Two-sided bounds on the detachment energies of nitrate

Nitrate, NO₃⁻, is trigonal planar, in the yz plane with one bond along z. It has N–O = 1.25 Å. Ĥ is the Coulomb Hamiltonian of 10 electrons (22 more are frozen) in 8 orbitals: 4e′⁴ 1e″⁴ 1a₂′² of Hartree–Fock (RHF) in aug-cc-pVDZ, and the span of their 3 most occupied MP2 natural virtuals. Its rounded integrals define a finite-basis problem, not the continuum one. Energies are in eV, with totals counted from E(RHF) = −278.975 Eh. The Fock levels are 4e′ −8.05 (99% on O), 1e″ −6.60 (100% on O), 1a₂′ −6.17 (100% on O), 2a₂″ 13.61 (53% on O) and 5e′ 29.43. Percentages are uncertified weights of orbitals on sets of like atoms and, below, of vectors in excitations i → a of the RHF determinant (only the largest are listed).

ψ is the lowest of 318 ¹A₁ states (in C₂v). Bound the vertical detachment energies I₁ ≤ I₂ ≤ …, counted within each symmetry, to ²B₂, ²B₁ and ²A₁ states of NO₃ in the same orbitals, with trial spaces of up to n + 1 holes and n particles (1h, 2h1p, …) and sharp floors under higher levels. Bounds are rounded outwards. Widths are taken from the printed bounds; other table entries, intermediate steps and diagnostics use unrounded values.

As exceptions, the intervals for I + ε and comparisons between bounds come from the printed numbers. In the tables, the Ritz value θ₁ is an upper bound, and so is rounded up.

A converged Temple bound fixes ψ's energy at −1.8772. Counted from there, Ritz values θ_j are upper bounds on I_j. Let W be the Gram matrix of their residuals, with W₁₁ = σ₁². Let β_m be level m + 1, rounded down after an untimed diagonalization and proved by a Cholesky factorization, so that I_(m+1) ≥ β_m. If θ_m < β_m, the eigenvalues of the m×m matrix θ_j δ_jk − W_jk/√((β_m − θ_j)(β_m − θ_k)) are lower bounds on I₁ to I_m (Lehmann; Temple for m = 1).

²B₂ has 594 states, beginning with 90% 1a₂′ hole, 89% 4e′ hole, 60% 1e″ 1a₂′ → 2a₂″ and 60% 1e″ 1a₂′ → 2a₂″, and β₁ = 6.77, β₂ = 12.61 and β₃ = 17.03. The bare 1a₂′ hole has θ = 6.168 + 1.877, and 44% of its variance is from 2h1p terms; its largest part is 24% 4e′ 1e″ → 2a₂″. At 3h2p, θ₁ = 4.862, θ₂ = 6.876, W₁₁ = 8.363, W₂₂ = 7.711 and |W₁₂| = 0. Temple gives I₁ ≥ 4.862 − 8.363/(6.77 − 4.862) ≈ 0.47. For m = 2 the diagonal is 4.862 − 8.363/7.748 = 3.78 and 6.876 − 7.711/5.734 = 5.53, so I₁ ≥ 3.78 and I₂ ≥ 5.53.
space | size | ms | θ₁ | σ₁ | I₁ ≥ (m = 1) | I₁ ≥ (m = 2) | I₁ ≥ (m = 3) | I₂ without β₁
1h | 2 | 2 | 8.05 | 11.1 | – | −33.52 | – | [−18.98, 9.93]
2h1p | 21 | 1 | 6.09 | 7.91 | −85.49 | −8.91 | −1.65 | [−0.07, 8.39]
3h2p | 120 | 3 | 4.87 | 2.89 | 0.47 | 3.78 | 4.17 | [6.11, 6.88]
4h3p | 323 | 9 | 4.78 | 1.48 | 3.67 | 4.49 | 4.59 | [6.56, 6.80]
5h4p | 512 | 25 | 4.7495 | 0.239 | 4.7212 | 4.7422 | 4.7448 | [6.7666, 6.7709]
6h5p | 584 | 32 | 4.7491 | 0.0883 | 4.7452 | 4.7480 | 4.7484 | [6.7700, 6.7706]
At 3h2p, m = 3 is 6.3 times as tight as Temple.

²B₁ has 588 states, beginning with 89% 1e″ hole, 70% 1a₂′² → 2a₂″, 92% 4e′ 1a₂′ → 2a₂″ and 53% 4e′² → 2a₂″, and β₁ = 12.66, β₂ = 13.97 and β₃ = 15.84. The bare 1e″ hole has θ = 6.600 + 1.877, and 32% of its variance is from 2h1p terms; its largest part is 17% 4e′ 1e″² → 2a₂″ 5e′. At 3h2p, Temple gives I₁ ≥ 5.727 − 2.716²/(12.66 − 5.727) ≈ 4.66.
space | size | ms | θ₁ | σ₁ | I₁ ≥ (m = 1) | I₁ ≥ (m = 2) | I₁ ≥ (m = 3)
1h | 1 | 0.7 | 8.48 | 10.3 | −16.90 | – | –
2h1p | 20 | 1 | 7.04 | 8.16 | −4.82 | – | −466
3h2p | 117 | 2 | 5.73 | 2.72 | 4.66 | −5.47 | 2.48
4h3p | 320 | 7 | 5.66 | 1.55 | 5.31 | 5.36 | 5.42
5h4p | 506 | 19 | 5.6320 | 0.215 | 5.6253 | 5.6263 | 5.6273
6h5p | 578 | 25 | 5.6317 | 0.100 | 5.6301 | 5.6303 | 5.6306
At 4h3p, m = 3 is 1.5 times as tight as Temple. At 3h2p, m = 2 is 10 times looser than Temple.

²A₁ has 588 states, beginning with 89% 4e′ hole, 60% 1e″ 1a₂′ → 2a₂″, 91% 4e′ 1e″ → 2a₂″ and 60% 1e″ 1a₂′ → 2a₂″, and β₁ = 12.61, β₂ = 14.24 and β₃ = 17.03. The bare 4e′ hole has θ = 8.046 + 1.877, and 32% of its variance is from 2h1p terms; its largest part is 21% 4e′ 1e″ 1a₂′ → 2a₂″ 5e′. At 3h2p, Temple gives I₁ ≥ 6.876 − 2.777²/(12.61 − 6.876) ≈ 5.53.
space | size | ms | θ₁ | σ₁ | I₁ ≥ (m = 1) | I₁ ≥ (m = 2) | I₁ ≥ (m = 3)
1h | 1 | 0.9 | 9.93 | 10.8 | −33.52 | – | –
2h1p | 20 | 2 | 8.39 | 8.55 | −8.91 | −158 | −89.81
3h2p | 117 | 3 | 6.88 | 2.78 | 5.53 | −2.91 | 6.11
4h3p | 320 | 7 | 6.80 | 1.52 | 6.39 | 6.48 | 6.56
5h4p | 506 | 24 | 6.7709 | 0.208 | 6.7634 | 6.7650 | 6.7666
6h5p | 578 | 29 | 6.7706 | 0.0740 | 6.7696 | 6.7698 | 6.7700
At 3h2p, m = 3 is 1.8 times as tight as Temple. At 3h2p, m = 2 is 7.3 times looser than Temple.

The best bounds, including those from β, compare with Koopmans' theorem (ε is the Fock level, as rounded) as follows, for the distinct tabulated levels enclosed to within 2 eV:
state | largest part | I | width/I | Koopmans' −ε | I + ε
1 ²B₂ | 90% 1a₂′ hole | [4.7484, 4.7491] | 0.015% | 6.17 | [−1.4216, −1.4209]
1 ²B₁ | 89% 1e″ hole | [5.6306, 5.6317] | 0.020% | 6.60 | [−0.9694, −0.9683]
2 ²B₂ | 89% 4e′ hole | [6.7700, 6.7706] | 0.0089% | 8.05 | [−1.2800, −1.2794]